Five quantum particles joined as a network of 5 bonds: bounds from springs

Five distinguishable particles of mass 1, except that numbers 3 and 4 have mass 4, move in the three-dimensional continuum at zero total momentum. They are bonded along 15, 25, 34, 35, 45, and H = Σpᵢ²/2mᵢ + Σ_bonds v(r), with ħ = 1. Bound the ground-state energy E for v = −1/r and v = r^(3/2).

Bounds are rounded outwards (lower ones down, upper ones up), and the constants in their formulas in the safe direction. Percentages come from the printed numbers.

If the kinetic energy is at least Σap², with each p conjugate to its bond, then E is at least the sum of the lowest levels e(a) of ap² + v. The naive split divides each particle's 1/2m equally among its bonds. Any springs kr²/2 on the bonds give a split that wastes nothing: if their ground state has ⟨r²⟩ = (3/2)D on a bond, then a = kD²/2 and p = Σₗ⟨rₗ·r⟩pₗ/⟨r²⟩ (optimized Hall–Post). In the tables D, a and e are rounded down in turn, and sums count each bond of a row. For k = 1 the normal modes' z = ω² solve (4z − 3)(z − 1)(4z² − 21z + 11) = 0, and are 0.590, 0.750, 1, 4.66, so Σω = ΣD ≈ 4.793.
bonds | naive a | D | a
15, 25 | 1/2 + 1/8 = 5/8 | 1.295781 | 0.839524
34 | 1/16 + 1/16 = 1/8 | 0.577350 | 0.166666
35, 45 | 1/16 + 1/8 = 3/16 | 0.811996 | 0.329668

For v = −1/r, scaling gives e(a) = −0.25/a. The best springs obey k ∝ 1/D^(3/2), solved by iteration (0.04 s) and rounded.
bond | naive e | e at k = 1 | tuned k | D | a | e
15 (×2) | −0.4000 | −0.2978 | 0.03 | 6.8723 | 0.7084 | −0.3530
34 | −2.0000 | −1.5001 | 1 | 0.6622 | 0.2192 | −1.1406
35 (×2) | −1.3334 | −0.7584 | 0.28 | 1.5455 | 0.3343 | −0.7479
Summing over bonds gives E ≥ −5.4668 (naive), −3.6125 (k = 1) and −3.3424 (tuned k). Parabolas α + 1.04 kr²/2 that touch v lie above it, so envelope theory gives Σα + (3/2)Σω ≤ −4.4526 + 2.9102 × √1.04, and E ≤ −1.4847. A Gaussian with variances sD has ⟨H⟩ ≤ 0.72754/s − 2.8727/√s, so E ≤ −2.8357 at s = 0.257. Write it as exp(−ρ²/4s). Any function of this hyperradius ρ sees at most −0.24252∇² − 9.3138/ρ in 12 dimensions, the operator that reproduces those terms, so E ≤ −2.9561. A sum of 50 Gaussians reaches −3.2066 (7.0 s).
Thus −3.3424 ≤ E ≤ −3.2066. Relative to the best upper bound, the three splits fall short by 70%, 13% and 4.2%, and the envelope misses by 54%. Tuning the springs closes 67% of the gap left at k = 1.

For v = r^(3/2), scaling gives e(a) ≥ 2.70809 a^(3/7). The best springs obey k ∝ 1/D^(1/4), solved by iteration (0.03 s) and rounded.
bond | naive e | e at k = 1 | tuned k | D | a | e
15 (×2) | 2.2140 | 2.512498 | 0.8 | 1.442868 | 0.832747 | 2.503786
34 | 1.1107 | 1.256518 | 1 | 0.586210 | 0.171821 | 1.273029
35 (×2) | 1.3215 | 1.683156 | 0.91 | 0.851768 | 0.330106 | 1.684114
Summing over bonds gives E ≥ 8.1817 (naive), 9.647826 (k = 1) and 9.648829 (tuned k). Parabolas α + 1.65 kr²/2 that touch v lie above it, so envelope theory gives Σα + (3/2)Σω ≤ 1.4201 + 6.6676 × √1.65, and E ≤ 9.9848. A Gaussian with variances sD has ⟨H⟩ ≤ 1.66689/s + 10.9144 s^(3/4), so E ≤ 9.6568 at s = 0.403. Functions of its hyperradius see at most −0.555630∇² + 1.71910 ρ^(3/2) in 12 dimensions, so E ≤ 9.6542. A sum of 50 Gaussians reaches 9.6507 (2.1 s).
Thus 9.648829 ≤ E ≤ 9.6507. Relative to the best upper bound, the three splits fall short by 15%, 0.030% and 0.019%, and the envelope misses by 3.5%. Tuning the springs closes 35% of the gap left at k = 1.